Bazley's bounds for two charged anyons with statistics parameter 3/4 in a trap

Two anyons in a plane gain the phase exp(iπα), α = 3/4, on exchange, and their wavefunction vanishes at contact. They have H = ½(p₁² + p₂² + r₁² + r₂²) + V in oscillator units, with V = 0.5/r at distance r. E is the lowest level with relative angular momentum −2 + α and an unexcited centre of mass.

Bounds are rounded outwards (lower ones down, upper ones up). Gaps and other percentages come from the printed numbers.

Write the state as f(r) times the free r^(5/4) exp(−r²/4). On f, H = 13/4 + K + V, and means ⟨…⟩ have the weight r^(7/2) exp(−r²/2). Here Krᵏ = k rᵏ − k(k + 5/2) rᵏ⁻², so Kr² = −9 + 2r². ⟨Krᵏ⟩ = 0 and ⟨r⟩ = μ = √2 Γ(11/4)/Γ(9/4) ≈ 2.007553 give ⟨r⁻¹⟩ = (2/7)μ, ⟨r²⟩ = 9/2, ⟨r³⟩ = (11/2)μ, ⟨r⁴⟩ = 117/4 and ⟨r⁵⟩ = (165/4)μ.

K has eigenfunctions f₀ = 1 and f₁ = 1 − (2/9)r², at 0 and 2, and ⟨f₁²⟩ = ⟨1 − (4/9)r² + (4/81)r⁴⟩ = 1 − 2 + 13/9 = 4/9. If P projects on the first n, Schwarz's inequality gives Bazley's V ≥ P(PV⁻¹P)⁻¹P. K plus this smaller operator is an n × n matrix with all other levels untouched, so its levels are lower bounds. V⁻¹ = r/0.5 needs
⟨f₀|r|f₀⟩ = ⟨r⟩ = μ
⟨f₀|r|f₁⟩ = ⟨r − (2/9)r³⟩ = μ − (11/9)μ = −(2/9)μ
⟨f₁|r|f₁⟩ = ⟨r − (4/9)r³ + (4/81)r⁵⟩ = μ − (22/9)μ + (55/27)μ = (16/27)μ.
Normalized, V⁻¹ ≈ [[4.015, −1.338], [−1.338, 5.353]], which is inverted before rounding.
n = 1 gives the level 0.5/(μ) ≈ 0.249 < 2, so E − 13/4 ≥ 0.249.
For n = 2, inverting and adding K gives [[0.2717, 0.0679], [0.0679, 2.2038]], with lowest eigenvalue 1.23775 − √(0.96605² + 0.0679²) ≈ 0.269 < 4, so E − 13/4 ≥ 0.269.

From above, ⟨1/r − (2/9)r⟩ = (2/7)μ − (2/9)μ = (4/63)μ and ⟨1/r − (4/9)r + (4/81)r³⟩ = (2/7)μ − (4/9)μ + (22/81)μ = (64/567)μ give the Ritz matrix [[0.287, 0.096], [0.096, 2.255]], with lowest eigenvalue 1.271 − √(0.984² + 0.096²) ≈ 0.282. Here are the bounds on E − 13/4, with gaps relative to V's shift of this level, about 0.281.
n | lower | upper | gap
1 | 0.249 | 0.287 | 14%
2 | 0.269 | 0.283 | 5.0%
4 | 0.2771 | 0.2813 | 1.5%
8 | 0.2798 | 0.2812 | 0.50%
16 | 0.28070 | 0.28110 | 0.14%
32 | 0.28097 | 0.28109 | 0.043%
The last step divides the gap by 0.14/0.043 ≈ 3.3 ≈ 2^1.7, and 95% of the rest is the lower bound's, measured from the middle of the final enclosure. Even functions miss the cusp f′(0)/f(0) = 1/7. Inner projections and Rayleigh–Ritz on 6 powers of r, odd ones included (20 ms), give 0.281084577 ≤ E − 13/4 ≤ 0.281084608. Altogether 3.531084577 ≤ E ≤ 3.531084608.